24 + 1 unequal charges on the sphere S² with the Yukawa repulsion exp(−2r)/r

25 classical particles lie on the unit sphere in ℝ³: 24 of kind A with charge q = 1 and 1 of kind B with charge q = 3. A pair at chord distance r has the energy qq′ times exp(−2r)/r. Enclose the lowest total energy E₀.

Bounds are rounded outwards (lower ones down, upper ones up). Unless stated otherwise, gaps come from the printed bounds.

Write exp(−2r)/r as f(t), with t = x·y = 1 − r²/2. The zonal polynomials of S² are P₁ = t, P₂ = (3t² − 1)/2, P₃ = (5t³ − 3t)/2, P₄ = (35t⁴ − 30t² + 3)/8, … By the addition theorem, Σ_ij z_i z_j P_k(t_ij) ≥ 0 for any weights z.

First take z = q. Then any h = Σ c_k P_k ≤ f with c₁, c₂, … ≥ 0 gives E₀ ≥ [729c₀ − 33h(1)]/2, as Σq = 27 and Σq² = 33. That is the Delsarte–Yudin problem for M = 243/11 ≈ 22.091 equal particles. If their low multipoles vanished, a particle's partners would have Σ t^j = M⟨t^j⟩ − 1, with the uniform average ⟨t^j⟩, that is −1, 6.3636, −1, 3.4182, −1, 2.1558, … The best h of degree m touches f at the nodes t of their Gauss or Radau rule, with weights w, and proves 16.5 Σ w f. The table skips some m, and uses the unrounded t and w.
m | t (w) | f(t) | lower bound
1 | −0.047 (21.09) | 0.03822 | 13.2
2 | −1 (5.23), 0.267 (15.86) | 0.009158, 0.07332 | 19.9
3 | −0.603 (10.39), 0.492 (10.7) | 0.01556, 0.1322 | 25.99
4 | −1 (2.28), −0.339 (10.57), 0.590 (8.24) | 0.009158, 0.02316, 0.1805 | 28.92
5 | −0.796 (5.57), −0.088 (9.06), 0.655 (6.46) | 0.01192, 0.03547, 0.2282 | 30.72
7 | −0.911 (2.57), −0.523 (5.85), 0.090 (7.21), 0.687 (5.46) | 0.01026, 0.01746, 0.04990, 0.2597 | 31.44

A single h touches f at the same t for all pairs, whatever their charges. Instead give pairs of the kinds a and b their own h_ab = c_ab + Σ G_k[a, b] P_k ≤ f. If the matrices G_k are positive semidefinite, each multipole term T_k = ½ Σ_ij q_i q_j G_k[a_i, a_j] P_k(t_ij) is nonnegative, and E is a constant plus Σ_pairs qq′(f − h_ab) + Σ T_k. A certificate of degree 4, checked in interval arithmetic, is
h_AA = 0.1105 + 0.2205 P₁ + 0.1915 P₂ + 0.1217 P₃ + 0.0492 P₄
h_AB = 0.10065 + 0.1819 P₁ + 0.1418 P₂ + 0.074 P₃ + 0.0226 P₄
The lone B has no pair of its own, and G_k[B, B] = 0.1501, 0.105, 0.045, 0.0104. The G_k pass an exact positivity test, with determinants 9.4×10⁻⁶, 2.6×10⁻⁷, 5.0×10⁻⁷, 9.2×10⁻⁷. The constant is qq′c_ab for each pair, less ½q² Σ_k G_k[a, a] for each particle:
E₀ ≥ 276 × 0.1105 + 72 × 0.10065 − 12 × 0.5829 − 4.5 × 0.3105 = 29.35275.

Semidefinite programs give the best certificates. The middle columns are the dual optimum's nearest shell with at least 0.05 partners, as t (partners), and are uncertified.
degree | A around A | A around B | lower bound | seconds
1 | −0.032 (23) | −0.105 (24) | 13.3 | 0.09
2 | 0.288 (17.29) | 0.186 (18.11) | 20.0 | 0.1
4 | 0.618 (8.93) | 0.464 (10.06) | 29.36 | 0.2
6 | 0.719 (5.84) | 0.522 (8.42) | 32.237 | 0.3
8 | 0.734 (5.24) | 0.585 (6.59) | 32.647 | 0.4
13 | 0.736 (5.16) | 0.585 (6.59) | 32.668 | 0.7
22 | 0.736 (5.15) | 0.588 (6.52) | 32.671 | 0.98

The best of 800 numerical descents (point group Cs) has its nearest pairs in these ranges (up to four in a row).
pairs | t (partners) | energy of all such pairs
A around A | 0.78 to 0.61 (5.17), 0.43 to 0.04 (7), −0.02 to −0.1 (0.58), −0.16 to −0.23 (0.42) | 27.851
A around B | 0.63 to 0.51 (7), 0.05 to −0.0004 (7), −0.37 (2), −0.55 to −0.56 (3) | 4.946
So 32.671 ≤ E₀ ≤ 32.797. Relative to the upper bound, the gap is 4.1% with a single h of degree 7, and with matrices 59% at degree 1, 39% at 2, 10% at 4, 1.7% at 6, 0.46% at 8, 0.39% at 13 and 0.38% at 22.

From unrounded values, the last gap comes from f − h on AA pairs (30%), T₈ (20%), T₇ (10%), T₄ (8%) and other terms, each no larger (32% in all). In the degree-22 certificate, the top eigenvectors of G₁, G₂, …, times the charges, weight a B 2.27, 1.97, 1.58, 1.09, 0.53, −0.17, −0.89, −2.45 times as much as an A, against the charge ratio 3.